Certifying the spin gap of an acyclic C₁₂H₁₄ anion in the Hubbard model

The neutral parent is C₁₂H₁₄, with the SMILES [CH2]C(=C)C(C=C)=C([CH2])C(=C)C=C. Its 12 carbons, numbered in that order, have one π orbital each, and the 11 bonds are 1–2–3, 4–5–6, 7–8, 9–10, 11–12, 2–4, 4–7, 7–9 and 9–11. The Hamiltonian is H = −t Σ hᵢⱼ + U Σ nᵢ↑nᵢ↓, where hᵢⱼ = Σσ (c†ᵢσ cⱼσ + h.c.) hops along a bond. Here t = 1 and U = 6, so energies are in units of t.

For 13 π electrons in this finite lattice model, E(S) is the lowest energy with total spin S. Which spin lies lowest, and by how much?

Bounds are rounded outwards (lower ones down, upper ones up). Gaps and ratios come from the rounded numbers.

The Hückel levels are ±2.258, ±1.765, ±1.221, ±1, ±0.544 and 0 (twice), so 13 free electrons leave an open shell, with three in the two orbitals at 0. That level is spanned by |1⟩ − |3⟩ and |1⟩ − |4⟩ + |6⟩ + |8⟩. The table has the first four of the six possible spins.

S | multiplets | free electrons | E(S) ≤ (Lanczos vector)
1/2 | 339,768 | −13.58 | −0.053
3/2 | 283,140 | −13.03 | 0.128
5/2 | 94,380 | −11.49 | 0.589
7/2 | 13,728 | −9.27 | 1.295

The trial states suggest Δ = E(3/2) − E(1/2) ≈ 0.181, but a positive lower bound on Δ needs a lower bound on E(3/2) above −0.053. We minimize ⟨H⟩ over moments for which ⟨A†B⟩ is a positive semidefinite matrix, and verify the dual solution in interval arithmetic. The sector enters as ⟨A†Z⟩ = 0 for Z = Σnᵢ − 13 and the total Sᶻ − S and S⁺, which annihilate a multiplet's top state. Moments are averaged over the symmetry (1↔3). Rung 0 draws A and B from 1, cᵢσ, nᵢ, nᵢ↑nᵢ↓, cᵢ↑cᵢ↓ and the spins Sᵢ, and each later rung adds a family, all together with adjoints, spin-rotated images and i ↔ j.

rung | added | moments | seconds | E(1/2) ≥ | E(3/2) ≥ | Δ ≥ | Δ ≤
0 | – | 758 and 758 | 1.8 | −7.576 | −7.032 | −6.979 | 7.704
1 | nᵢ↓cᵢ↑ on the 12 atoms | 1092 and 1092 | 2.5 | −1.551 | −1.326 | −1.273 | 1.679
2 | Sᶻᵢcⱼ↑ + S⁻ᵢcⱼ↓ on the 11 bonds | 2199 and 2199 | 15 | −0.753 | −0.534 | −0.481 | 0.881
3 | three-site density matrices, ρ ⪰ 0 on the 14 connected triples | 3960 and 3960 | 83 | −0.384 | −0.209 | −0.156 | 0.512

No rung proves Δ > 0: the last leaves 0.337 between the bounds on E(3/2), which is 1.9 times the expected gap. The differences of each rung's two lower bounds, 0.225, 0.219 and 0.175 from rung 1 on, are only estimates. At rung 2, a rotation-invariant mixture with only ⟨S²⟩ ≥ 15/4 has 1115 moments and gives E(3/2) ≥ −0.785, a loss of 0.251. Keeping Sᶻ = 3/2 but dropping the condition on S⁺ gives −0.534, with no loss at these digits.

Some uncertified moments at rung 3, beside the symmetry-averaged trial states', are:

moment | S = 1/2, optimum | S = 1/2, trial | S = 3/2, optimum | S = 3/2, trial
⟨Sᶻ₁⟩ | 0.198 | 0.310 | 0.327 | 0.361
⟨Sᶻ₂⟩ | −0.054 | −0.091 | −0.088 | −0.154
⟨Sᶻ₄⟩ | 0.022 | 0.006 | 0.094 | 0.171
⟨Sᶻ₅⟩ | −0.005 | 0.003 | −0.013 | −0.089
⟨Sᶻ₆⟩ | 0.017 | −0.010 | 0.169 | 0.174
⟨Sᶻ₇⟩ | −0.003 | 0.018 | 0.015 | 0.005
⟨Sᶻ₈⟩ | 0.059 | −0.056 | 0.284 | 0.397
⟨Sᶻ₉⟩ | −0.003 | −0.011 | −0.004 | −0.059
⟨h₁₂⟩ | 0.799 | 0.794 | 0.772 | 0.778
⟨h₂₄⟩ | 0.834 | 0.764 | 0.786 | 0.673
⟨h₄₅⟩ | 0.828 | 0.756 | 0.829 | 0.696
⟨h₄₇⟩ | 0.862 | 0.822 | 0.847 | 0.811
⟨h₅₆⟩ | 0.993 | 1.072 | 0.914 | 0.997
⟨h₇₈⟩ | 0.902 | 0.937 | 0.772 | 0.647
⟨h₇₉⟩ | 0.779 | 0.610 | 0.869 | 0.879
⟨h₉,₁₀⟩ | 0.943 | 0.988 | 0.830 | 0.831
electrons per orbital at −1.000 | 1.655 | 1.636 | 1.666 | 1.624
electrons per orbital at −0.544 | 1.546 | 1.472 | 1.465 | 1.560
electrons per orbital at 0.000 | 1.185 | 1.290 | 1.073 | 1.033
electrons per orbital at 0.544 | 0.723 | 0.595 | 0.933 | 0.981
electrons per orbital at 1.000 | 0.446 | 0.459 | 0.513 | 0.530

For other values of U the first rungs give these lower bounds on Δ.

U | E(1/2) ≤ | E(3/2) ≤ | difference | rung 1 | rung 2
1 | −10.392 | −9.989 | 0.403 | 0.225 | 0.338
2 | −7.685 | −7.362 | 0.323 | −0.214 | 0.113
4 | −3.390 | −3.155 | 0.235 | −0.901 | −0.267
8 | 2.770 | 2.916 | 0.146 | −1.470 | −0.585
16 | 12.190 | 12.269 | 0.079 | −1.724 | −0.707